A stack of three layers of electrons and holes

Fermions with the Coulomb interaction fill parallel planes, each with density 1/(πr_s²) and a neutralizing background in that plane, with no tunnelling. In Hartree units, we bound the ground-state energy per particle, ε, for d = 8, 15 and 50.

Layer | Height z | Charge | r_s | Flavours | Principal masses
1 | 0 | −1 | 20 | 4 | 5
2 | d | −1 | 30 | 2 | 1
3 | 2d | 1 | 30 | 2 | 5, 25

Bounds on ε are rounded outwards (lower ones down, upper ones up). Gaps and the trial's gain come from the printed numbers.

A layer with ν flavours has kinetic energy at least t = 1/(ν m r_s²), and its Fermi sea has the exchange energy −8/(3π√ν r_s), with m the masses' geometric mean and exchange reduced by the ellipse. From above, each layer is independently a sea, a polarized sea or a crystal (a polarized determinant of Gaussians on a triangular lattice). Let x be its share of the particles.

Layer | Share x | t | Exchange | Best state | Kinetic | Potential
1 | 9/17 | 0.000125 | −0.0212 | crystal | 0.00225 | −0.05298
2 | 4/17 | 0.000556 | −0.0200 | crystal | 0.00308 | −0.03426
3 | 4/17 | 0.0000497 | −0.0192 | crystal | 0.000961 | −0.03592
So Σxt = 0.00021 and ε ≤ −0.0424.

From below (Onsager, Lieb–Narnhofer), smear each charge of layer i, and its background, over a ball of radius Rᵢ, and let zᵢⱼ be the layers' distances. By Newton's theorem that can only lower repulsion, and leaves attraction alone if Rᵢ + Rⱼ ≤ zᵢⱼ. The smeared energy is positive, once the self-energies 3x/(5R) are added. A sheet's potential is −2πn|z|, so unsmearing the backgrounds costs xᵢ⟨|zᵢⱼ + h − h′| − zᵢⱼ⟩/r_s,j² for each ordered pair of layers, h and h′ being heights in their balls. Within a layer that's 18xR/(35r_s²). For hollow shells 3/5 and 18/35 become 1/2 and 2/3.

d = 8 | 1 | 2 | 3
R | 12.1 | 4.1 | 3.9
R/r_s | 0.61 | 0.14 | 0.13
self-energy | 0.02625 | 0.03443 | 0.03620
own background | 0.00824 | 0.00055 | 0.00052
Opposite charges about touch for 1–3 (12.1 + 3.9 ≤ 16) and 2–3 (4.1 + 3.9 ≤ 8). The overlap 1–2 (12.1 + 4.1 > 8) costs 0.00039. So ε ≥ 0.00021 − 0.09688 − 0.00931 − 0.00039, which certifies −0.1064.

d = 15 | 1 | 2 | 3
R | 20.1 | 7.5 | 7.5
R/r_s | 1.0 | 0.25 | 0.25
self-energy | 0.01580 | 0.01882 | 0.01882
own background | 0.01368 | 0.00101 | 0.00101
Opposite charges about touch for 2–3 (7.5 + 7.5 ≤ 15). The overlap 1–2 (20.1 + 7.5 > 15) costs 0.00039. So ε ≥ 0.00021 − 0.05344 − 0.01570 − 0.00039, which certifies −0.0694.

d = 50 | 1 | 2 | 3
R | 22 | 25 | 25
R/r_s | 1.1 | 0.83 | 0.83
self-energy | 0.01444 | 0.00565 | 0.00565
own background | 0.01497 | 0.00336 | 0.00336
Opposite charges about touch for 2–3 (25 + 25 ≤ 50). No two layers' balls overlap. So ε ≥ 0.00021 − 0.02574 − 0.02169, which certifies −0.0473.

ε ≥ | d = 8 | d = 15 | d = 50
equal shells | −0.1298 (R = 4) | −0.0757 (R = 7.5) | −0.0495 (R = 20)
unequal shells | −0.0937 | −0.0650 | −0.0485
unequal balls | −0.1064 | −0.0694 | −0.0473
best gap/0.0426, the trial's gain over Σxt | 120% | 53% | 12%